The equation of state of the Hubbard model on the three-leg ladder

Spin-½ electrons move on an infinite one-dimensional lattice with sites A, B and C in each cell. Each cell's bonds, with the far end's cell offset in brackets, are of three types:
  α (legs): A–A(1), C–C(1)
  β (legs): B–B(1)
  γ (rungs): A–B, B–C
Coordination numbers are 3 for A and C, and 4 for B.

  H = −Σ_bonds t T_ij + Σ_sites U d_i,

with T_ij = Σ_σ (c†_iσ c_jσ + h.c.), n_i = n_i↑ + n_i↓ and d_i = n_i↑ n_i↓. Here t = 1 and U = 3. Let e(n) be the ground-state energy per site at n electrons per site. What do bounds on it prove about the chemical potential, the charge gap at n = 2/3 and phase separation?

Bounds are rounded outwards (lower ones down, upper ones up), the lines' intercepts down and trial values Φ up. Percentages come from the printed numbers.

Lower bounds come from Anderson's argument. In a symmetry-averaged state equivalent terms have equal means, so one cell of H − μ Σ n_i has the same mean as any cluster operator h with the same total coefficient for each type of term. That mean is at least the lowest level of h over all particle numbers. The equivalent sites are A ~ C. The coefficients are optimized on the sites A0 B0 A1 B1, and then on A0 B0 A1 B1 C1 A2 B2, there with T_ij and S_i·S_j allowed on further pairs (S_i the spin at i), in 1 s a point. Sites are named by position, so B1 is site B of cell 1. Upper bounds are from matrix-product states of bond dimension up to 56. The gap between the two is given relative to the energy that the upper bound gains over uncorrelated sites, filled at random so as to minimize just the on-site terms.

At n = 2/3, with sites numbered from 1 as listed, the coefficients on four sites, at μ = 0.1, round to
  h = −2 T_13 − T_24 − 2(T_12 + T_34)/2 + 6(d_1 + d_3)/2 + 3(d_2 + d_4)/2 − 0.2(n_1 + n_3)/2 − 0.1(n_2 + n_4)/2.
With 0, 1, 2, … electrons the lowest levels are about 0.00, −2.70, −4.808, −4.809, −4.53, −3.05, −1.21, 3.14, 8.40. The proved minimum gives e ≥ [−4.8094 + 0.1 × 2]/3 ≥ −1.537.

The table's other lower bounds, including all those on 7 sites, come from separate certificates that are not shown. Unless stated otherwise, what follows uses the better lower bound in each row. Each certificate holds at every density, as a line of slope μ below e(n).
n | lower bound, 4 sites | lower bound, 7 sites | upper bound | uncorrelated sites | gap | the better bound's line
1/6 | −0.570 | −0.559 | −0.519 | 0 | 7.7% | −0.043 − 3.096n
1/3 | −1.078 | −0.983 | −0.846 | 0 | 16% | −0.507 − 1.428n
1/2 | −1.525 | −1.181 | −1.042 | 0 | 13% | −0.712 − 0.939n
2/3 | −1.537 | −1.277 | −1.098 | 0 | 16% | −1.183 − 0.141n
5/6 | −1.495 | −1.247 | −0.996 | 0 | 25% | −1.637 + 0.467n
1 | −1.410 | −1.131 | −0.862 | 0 | 31% | −2.632 + 1.501n
7/6 | −0.995 | −0.747 | −0.497 | 0.500 | 25% | −3.703 + 2.533n
Exactly, e(0) = 0 and e(2) = 3.

Since e is convex, its slopes on either side of n lie between those of any chords to a lower and a higher density. The best chords give:
  n = 1/6: μ ≥ (−0.559 − 0)/(1/6) ≥ −3.36 and μ ≤ (−0.846 + 0.559)/(1/6) ≤ −1.72
  n = 1/3: μ ≥ (−0.983 + 0.519)/(1/6) ≥ −2.79 and μ ≤ (−1.042 + 0.983)/(1/6) ≤ −0.35
  n = 1/2: μ ≥ (−1.181 + 0.519)/(1/3) ≥ −1.99 and μ ≤ (−1.098 + 1.181)/(1/6) ≤ 0.50
  n = 2/3: μ ≥ (−1.277 + 0.846)/(1/3) ≥ −1.30 and μ ≤ (−0.862 + 1.277)/(1/3) ≤ 1.25
  n = 5/6: μ ≥ (−1.247 + 1.042)/(1/3) ≥ −0.62 and μ ≤ (−0.497 + 1.247)/(1/3) ≤ 2.25
  n = 1: μ ≥ (−1.131 + 1.098)/(1/3) ≥ −0.10 and μ ≤ (−0.497 + 1.131)/(1/6) ≤ 3.81
  n = 7/6: μ ≥ (−0.747 + 0.996)/(1/3) ≥ 0.74 and μ ≤ (3 + 0.747)/(5/6) ≤ 4.50
The charge gap at n = 2/3, the jump of the slope, is at most 1.25 + 1.30 = 2.55. Chords cannot show that it is positive.

If two densities coexist, e is linear between them. That rules out these pairs, and any that enclose them:
  0 and 1/3: mixed with weights 1/2 and 1/2, they have energy at least −0.492, but e(1/6) ≤ −0.519;
  1/6 and 2/3: mixed with weights 2/3 and 1/3, they have energy at least −0.799, but e(1/3) ≤ −0.846;
  1/3 and 1: mixed with weights 1/2 and 1/2, they have energy at least −1.057, but e(2/3) ≤ −1.098;
  1/2 and 7/6: mixed with weights 1/2 and 1/2, they have energy at least −0.964, but e(5/6) ≤ −0.996;
  1 and 2: mixed with weights 5/6 and 1/6, they have energy at least −0.443, but e(7/6) ≤ −0.497.

At a given μ the density minimizes e − μn. A line a + sn and a trial value Φ of e − μn then require a + (s − μ)n ≤ Φ.
  At μ = −2 the state with n = 1/6 reaches −0.185, so n ≥ (−0.185 + 0.043)/(−3.096 + 2) ≥ 0.12 and n ≤ (−0.185 + 0.712)/(−0.939 + 2) ≤ 0.50.
  At μ = −1 the state with n = 1/2 reaches −0.542, so n ≥ (−0.542 + 0.043)/(−3.096 + 1) ≥ 0.23 and n ≤ (−0.542 + 1.183)/(−0.141 + 1) ≤ 0.75.
  At μ = 0.5 the state with n = 2/3 reaches −1.431, so n ≥ (−1.431 + 0.712)/(−0.939 − 0.5) ≥ 0.49 and n ≤ (−1.431 + 3.703)/(2.533 − 0.5) ≤ 1.12.
  At μ = 1.5 the state with n = 1 reaches −2.362, so n ≥ (−2.362 + 1.183)/(−0.141 − 1.5) ≥ 0.71 and n ≤ (−2.362 + 3.703)/(2.533 − 1.5) ≤ 1.30.